The ground-state spin of Ni₆Fe₃ as a 9-site fragment of the kagome lattice

Sites 1…5, 7 are Ni²⁺ (s = 1); sites 6, 8, 9 are Fe³⁺ (s = 5/2). H = Σ J Sᵢ·Sⱼ over 10 bonds (model values, cm⁻¹):
J = 40 on 5–6
J = 20 on 1–2, 1–3, 2–3
J = 10 on 6–7, 7–8, 8–9
J = 8 on 3–4, 3–5, 4–5
Without diagonalizing, which total spin from 1/2 to 27/2 has the least energy E(S)? M is the total Sᶻ.

Bounds are rounded outwards (lower ones down, upper ones up). Differences and the percentage come from the printed bounds.

Lieb–Mattis fails on the loop 1–2–3–1, with its 3 antiferromagnetic bonds. A best collinear state turns 3, 6, 8 down and frustrates 1–2, 4–5, for an energy −296.5 + 2×28 = −240.5 and |M| = 3/2. Others tie with it at |M| = 1/2 and 5/2.

S(A) sums the spins on the sites A, and a ⊗ b → c gives the sizes of two spins and of their sum. In a coupled state Sᵢ acts as gᵢS(A) (projection theorem), with g = 1 at first. Joining A to B adds the energy K times the product S(A)·S(B), where K = Σ J gᵢgⱼ over the bonds between them:
  Align S(7,9) to 7/2: g = 2/7 for s = 1 and 5/7 for s = 5/2.
  S₁ with S₂, 1 ⊗ 1 → 1: product (2 − 2 − 2)/2 = −1, K = 20, energy −20; g scales by 1/2 and 1/2.
  S₅ with S₆, 1 ⊗ 5/2 → 3/2: product (3.75 − 2 − 8.75)/2 = −3.5, K = 40, energy −140; g scales by (2 − 3.5)/3.75 = −2/5 and 7/5.
  S(1,2) with S₄, 1 ⊗ 1 → 2: product (6 − 2 − 2)/2 = 1, K = 0, energy 0; g scales by 1/2 and 1/2.
  S(5,6) with S₈, 3/2 ⊗ 5/2 → 4: product (20 − 3.75 − 8.75)/2 = 3.75, K = 0, energy 0; g scales by (3.75 + 3.75)/20 = 3/8 and 5/8.
  S(1,2,4) with S₃, 2 ⊗ 1 → 1: product (2 − 6 − 2)/2 = −3, K = 2×20×(1/4) + 8×(1/2) = 14, energy −42; g scales by (6 − 3)/2 = 3/2 and −1/2.
  S(5,6,8) with S(7,9), 4 ⊗ 7/2 → 1/2: product (0.75 − 20 − 15.75)/2 = −17.5, K = 10×(2/7)×(21/40) + 10×(2/7)×(5/8) + 10×(5/8)×(5/7) = 7.75, energy −135.625; g scales by (20 − 17.5)/0.75 = 10/3 and −7/3.
  S(1,2,3,4) with S(5…9), 1 ⊗ 1/2 → 3/2: product (3.75 − 2 − 0.75)/2 = 0.5, K = 8×(−1/2)×(−1/2) + 8×(−1/2)×(3/4) = −1, energy −0.5.
So min E ≤ −20 − 140 − 42 − 135.625 − 0.5 = −338.125, with S = 3/2. A matrix-product state certifies E(3/2) ≤ −347.26. Any sector with a lower bound above that is out.

Split H − 20M into solvable pieces, whose minima add up to a lower bound. M′ is a piece's own M:
  30 S₅·S₆ − 4M′ is least at 1 ⊗ 5/2 → 3/2: 30×(−3.5) − 4×(3/2) = −111
  8 S₇·S₈ is least at 1 ⊗ 5/2 → 3/2: 8×(−3.5) = −28
  8 S₈·S₉ − 16M′ is least at 5/2 ⊗ 5/2 → 1: 8×(−7.75) − 16×1 = −78
  10 S₆·S(5,7) − 16M′ is least at 5/2 ⊗ 2 → 3/2: 10×(−5.5) − 16×(3/2) = −79
  2 S₈·S(7,9) − 4M′ is least at 5/2 ⊗ 7/2 → 1: 2×(−11.25) − 4×1 = −26.5
  10 S(1,2,3)² − 20M′ is least at spin 0: 10×0 − 20×0 = 0
  4 S(3,4,5)² is least at spin 0: 4×0 = 0
Bonds in several pieces get their full J: 30 + 10 = 40 on 5–6; 8 + 2 = 10 on 7–8, 8–9. The pieces' fields total 20 on 1, 2, 3; 0 on 4; 16 + 4 = 20 on 5…9. The field missing on single spins costs at most 20×1 = 20. Subtract the squares' s(s+1) terms, 84. The sum is −111 − 28 − 78 − 79 − 26.5 − 20 − 84 = −426.5, so at M = S, E(S) ≥ −426.5 + 20S. That reaches −347.26 at S ≈ 3.96, and excludes S ≥ 9/2.

A moment bound minimizes ⟨H⟩ requiring only ⟨O†O⟩ ≥ 0 for spin polynomials O of a given degree (at degree 3, scalars and vectors on connected sites), and that S² acts as S(S+1) in the moments used. Optimality adds two facts about a sector's lowest state: ⟨[H, Sᵢ·Sⱼ×Sₖ]⟩ = 0, and ⟨[O, [H, O]]⟩ ≥ 0 for O = Σ c Sᵢ·Sⱼ. Certified bounds on E(S) (costs are for S = 3/2), with a dash where one wasn't run:
S | multiplets | degree 1 (29 moments, <0.1 s) ≥ | degree 2 (492, 0.3 s) ≥ | + optimality (492, 0.9 s) ≥ | + degree 3 (1082, 2 s) ≥ | trial ≤
1/2 | 1140 | −421.22 | −344.92 | −344.74 | −343.40 | −343.26
3/2 | 2073 | −421.93 | −348.38 | −348.21 | −347.35 | −347.26
5/2 | 2646 | −416.99 | −341.78 | −341.54 | −340.34 | −340.10
7/2 | 2800 | −407.12 | −329.44 | – | – | –
The spins not listed are already excluded.

Degree 1 removes none; degree 2 removes S = 1/2, 5/2 and 7/2. E(3/2) is enclosed to 0.09 cm⁻¹ (0.026% of 347.26). So the ground state has S = 3/2. The lowest level of another spin lies between −343.4 + 347.26 = 3.86 and −343.26 + 347.35 = 4.09 cm⁻¹ higher.

Uncertified mean ⟨Sᶻᵢ⟩ at M = S = 3/2 in the last relaxation (trial state in brackets): 0.16 (0.16) on {1,2}, −0.25 (−0.25) on {3}, 0.91 (0.91) on {4}, −0.43 (−0.43) on {5}, 1.40 (1.40) on {6}, −0.44 (−0.44) on {7}, 0.95 (0.96) on {8}, −0.96 (−0.96) on {9}. Over all sites they add up to M, apart from rounding.